A ground-state mean from energy bounds: an Ising model with transverse fields on some sites on a graph of five sites and five bonds

Each site has a spin ½ with Pauli matrices X, Y, Z, and a string is a product of these. Enclose ⟨O⟩ in any ground state, for
  (a) H = Z₁Z₂ + Z₁Z₃ + 4Z₂Z₄ + 4Z₃Z₄ + 2Z₄Z₅ − 2X₄
    O = −Z₁Z₂ − Z₁Z₃ − Z₂Z₄ − Z₃Z₄ − Z₄Z₅
  (b) H = −2Z₁Z₂ − 2Z₁Z₃ − Z₂Z₄ − Z₃Z₄ − 2Z₄Z₅ − 3X₁ − 2X₂ − 4X₃
    O = X₁ + X₂ + X₃
  (c) H = −Z₁Z₂ − Z₁Z₃ − Z₂Z₄ − Z₃Z₄ − Z₄Z₅ − 2X₁ − 4X₃
    O = Z₁Z₂ + Z₁Z₃ + Z₂Z₄ + Z₃Z₄ + Z₄Z₅

Bounds are rounded outwards (lower ones down, upper ones up). Percentages come from the rounded numbers as printed.

(a) For an upper bound, start from the uniform mixture with Z₁Z₂ = Z₂Z₄ = Z₃Z₄ = Z₄Z₅ = −1. With c = cos θ and s = sin θ, U = exp(iθG/2) has U†PU = cP + i·sPG if P anticommutes with G. Apply U for
  G = Y₄Z₅, c₁ = 40/41, s₁ = 9/41
Only products of the fixed strings have nonzero means in the starting state, so ⟨Z₁Z₂⟩ = ⟨Z₁Z₃⟩ = −1, ⟨Z₂Z₄⟩ = ⟨Z₃Z₄⟩ = ⟨Z₄Z₅⟩ = −c₁ = −40/41, ⟨X₄⟩ = s₁ = 9/41. This gives ⟨H⟩ = −1 − 1 + 4·(−40/41) + 4·(−40/41) + 2·(−40/41) − 2·(9/41) = −500/41 ≤ −12.1951.

If K = H + λO has ⟨K⟩ ≥ L in every state, then in a ground state λ⟨O⟩ is at least L minus the trial energy.

For λ = 1/2, K = (1/2)Z₁Z₂ + (1/2)Z₁Z₃ + (7/2)Z₂Z₄ + (7/2)Z₃Z₄ + (3/2)Z₄Z₅ − 2X₄. On any set of mutually anticommuting strings P, Σ⟨P⟩² ≤ 1, because the operator Σ⟨P⟩P has the mean Σ⟨P⟩² and squares to that same number. These inequalities can be added with weights. The weighted sets
  1 × {Z₁Z₂}
  1 × {Z₁Z₃}
  7 × {Z₂Z₄, X₄}
  7 × {Z₃Z₄, X₄}
  3 × {Z₄Z₅, X₄}
add up to ⟨Z₁Z₂⟩² + ⟨Z₁Z₃⟩² + 7⟨Z₂Z₄⟩² + 7⟨Z₃Z₄⟩² + 3⟨Z₄Z₅⟩² + 17⟨X₄⟩² ≤ 19. By Cauchy–Schwarz, with each squared coupling divided by its coefficient in that sum,
  ⟨K⟩² ≤ 19·((1/4)/1 + (1/4)/1 + (49/4)/7 + (49/4)/7 + (9/4)/3 + 4/17) = 6441/68,
so ⟨O⟩ ≥ (−√(6441/68) + 12.1951)/(1/2) ≥ 4.925.

For λ = −1, K = 2Z₁Z₂ + 2Z₁Z₃ + 5Z₂Z₄ + 5Z₃Z₄ + 3Z₄Z₅ − 2X₄. The weighted sets
  2 × {Z₁Z₂}
  2 × {Z₁Z₃}
  5 × {Z₂Z₄, X₄}
  5 × {Z₃Z₄, X₄}
  3 × {Z₄Z₅, X₄}
add up to 2⟨Z₁Z₂⟩² + 2⟨Z₁Z₃⟩² + 5⟨Z₂Z₄⟩² + 5⟨Z₃Z₄⟩² + 3⟨Z₄Z₅⟩² + 13⟨X₄⟩² ≤ 17. By Cauchy–Schwarz,
  ⟨K⟩² ≤ 17·(4/2 + 4/2 + 25/5 + 25/5 + 9/3 + 4/13) = 3825/13,
so ⟨O⟩ ≤ (√(3825/13) − 12.1951) ≤ 4.959.

Hence 4.925 ≤ ⟨O⟩ ≤ 4.959, which is 0.34% of [−5, 5]. Numerically (uncertified) ⟨O⟩ ≈ 4.942.

(b) For an upper bound, take these blocks side by side (unnormalized, with Z = 1 on ↑):
  5|↑↑↑⟩ + 3|↑↑↓⟩ + 2|↑↓↑⟩ + |↑↓↓⟩ + 2|↓↑↑⟩ + 2|↓↑↓⟩ + 2|↓↓↑⟩ + 2|↓↓↓⟩ on sites 1, 2 and 3, with ⟨X₁⟩ = 4/5, ⟨X₂⟩ = 42/55, ⟨Z₂⟩ = ⟨Z₁Z₂⟩ = 29/55, ⟨X₃⟩ = 10/11, ⟨Z₃⟩ = ⟨Z₁Z₃⟩ = 19/55
  |↑↑⟩ on sites 4 and 5, with ⟨Z₄⟩ = ⟨Z₄Z₅⟩ = 1
A term's mean is the product of its parts' means in the blocks. This gives ⟨H⟩ = −2·(29/55) − 2·(19/55) − 29/55 − 19/55 − 2 − 3·(4/5) − 2·(42/55) − 4·(10/11) = −134/11 ≤ −12.1818.

For λ = 3/2, K = −2Z₁Z₂ − 2Z₁Z₃ − Z₂Z₄ − Z₃Z₄ − 2Z₄Z₅ − (3/2)X₁ − (1/2)X₂ − (5/2)X₃. The weighted sets
  4 × {Z₁Z₂, X₁}
  4 × {Z₁Z₃, X₃}
  2 × {Z₂Z₄, X₂}
  2 × {Z₃Z₄, X₃}
  3 × {Z₄Z₅}
add up to 4⟨Z₁Z₂⟩² + 4⟨Z₁Z₃⟩² + 2⟨Z₂Z₄⟩² + 2⟨Z₃Z₄⟩² + 3⟨Z₄Z₅⟩² + 4⟨X₁⟩² + 2⟨X₂⟩² + 6⟨X₃⟩² ≤ 15. By Cauchy–Schwarz,
  ⟨K⟩² ≤ 15·(4/4 + 4/4 + 1/2 + 1/2 + 4/3 + (9/4)/4 + (1/4)/2 + (25/4)/6) = 1455/16,
so ⟨O⟩ ≥ (−√(1455/16) + 12.1818)/(3/2) ≥ 1.763.

For λ = −4, K = −2Z₁Z₂ − 2Z₁Z₃ − Z₂Z₄ − Z₃Z₄ − 2Z₄Z₅ − 7X₁ − 6X₂ − 8X₃. The weighted sets
  5 × {Z₁Z₂, X₁}
  3 × {Z₁Z₂, X₂}
  3 × {Z₁Z₃, X₁}
  5 × {Z₁Z₃, X₃}
  4 × {Z₂Z₄, X₂}
  4 × {Z₃Z₄, X₃}
  2 × {Z₄Z₅}
add up to 8⟨Z₁Z₂⟩² + 8⟨Z₁Z₃⟩² + 4⟨Z₂Z₄⟩² + 4⟨Z₃Z₄⟩² + 2⟨Z₄Z₅⟩² + 8⟨X₁⟩² + 7⟨X₂⟩² + 9⟨X₃⟩² ≤ 26. By Cauchy–Schwarz,
  ⟨K⟩² ≤ 26·(4/8 + 4/8 + 1/4 + 1/4 + 4/2 + 49/8 + 36/7 + 64/9) = 143351/252,
so ⟨O⟩ ≤ (√(143351/252) − 12.1818)/4 ≤ 2.918.

Hence 1.763 ≤ ⟨O⟩ ≤ 2.918, which is 19% of [−3, 3]. Numerically ⟨O⟩ ≈ 2.461.

(c) For an upper bound, take these blocks side by side:
  3|↑↑⟩ + 3|↑↓⟩ + 4|↓↑⟩ + 6|↓↓⟩ on sites 1 and 3, with ⟨X₁⟩ = 6/7, ⟨Z₁⟩ = −17/35, ⟨X₃⟩ = 33/35, ⟨Z₃⟩ = −2/7, ⟨Z₁Z₃⟩ = 2/7
  |↓↓↓⟩ on sites 2, 4 and 5, with ⟨Z₂⟩ = ⟨Z₄⟩ = −1, ⟨Z₂Z₄⟩ = ⟨Z₄Z₅⟩ = 1
This gives ⟨H⟩ = −(−17/35)·(−1) − 2/7 − 1 − (−2/7)·(−1) − 1 − 2·(6/7) − 4·(33/35) = −299/35 ≤ −8.5428.

For λ = 1/2, K = −(1/2)Z₁Z₂ − (1/2)Z₁Z₃ − (1/2)Z₂Z₄ − (1/2)Z₃Z₄ − (1/2)Z₄Z₅ − 2X₁ − 4X₃. The weighted sets
  4 × {Z₁Z₂, X₁}
  4 × {Z₁Z₃, X₃}
  1 × {Z₂Z₄}
  4 × {Z₃Z₄, X₃}
  1 × {Z₄Z₅}
add up to 4⟨Z₁Z₂⟩² + 4⟨Z₁Z₃⟩² + ⟨Z₂Z₄⟩² + 4⟨Z₃Z₄⟩² + ⟨Z₄Z₅⟩² + 4⟨X₁⟩² + 8⟨X₃⟩² ≤ 14. By Cauchy–Schwarz,
  ⟨K⟩² ≤ 14·((1/4)/4 + (1/4)/4 + (1/4)/1 + (1/4)/4 + (1/4)/1 + 4/4 + 16/8) = 413/8,
so ⟨O⟩ ≥ (−√(413/8) + 8.5428)/(1/2) ≥ 2.715.

For λ = −1/2, K = −(3/2)Z₁Z₂ − (3/2)Z₁Z₃ − (3/2)Z₂Z₄ − (3/2)Z₃Z₄ − (3/2)Z₄Z₅ − 2X₁ − 4X₃. The weighted sets
  5 × {Z₁Z₂, X₁}
  5 × {Z₁Z₃, X₃}
  3 × {Z₂Z₄}
  5 × {Z₃Z₄, X₃}
  3 × {Z₄Z₅}
add up to 5⟨Z₁Z₂⟩² + 5⟨Z₁Z₃⟩² + 3⟨Z₂Z₄⟩² + 5⟨Z₃Z₄⟩² + 3⟨Z₄Z₅⟩² + 5⟨X₁⟩² + 10⟨X₃⟩² ≤ 21. By Cauchy–Schwarz,
  ⟨K⟩² ≤ 21·((9/4)/5 + (9/4)/5 + (9/4)/3 + (9/4)/5 + (9/4)/3 + 4/5 + 16/10) = 441/4,
so ⟨O⟩ ≤ (√(441/4) − 8.5428)/(1/2) ≤ 3.915.

Hence 2.715 ≤ ⟨O⟩ ≤ 3.915, which is 12% of [−5, 5]. Numerically ⟨O⟩ ≈ 3.171.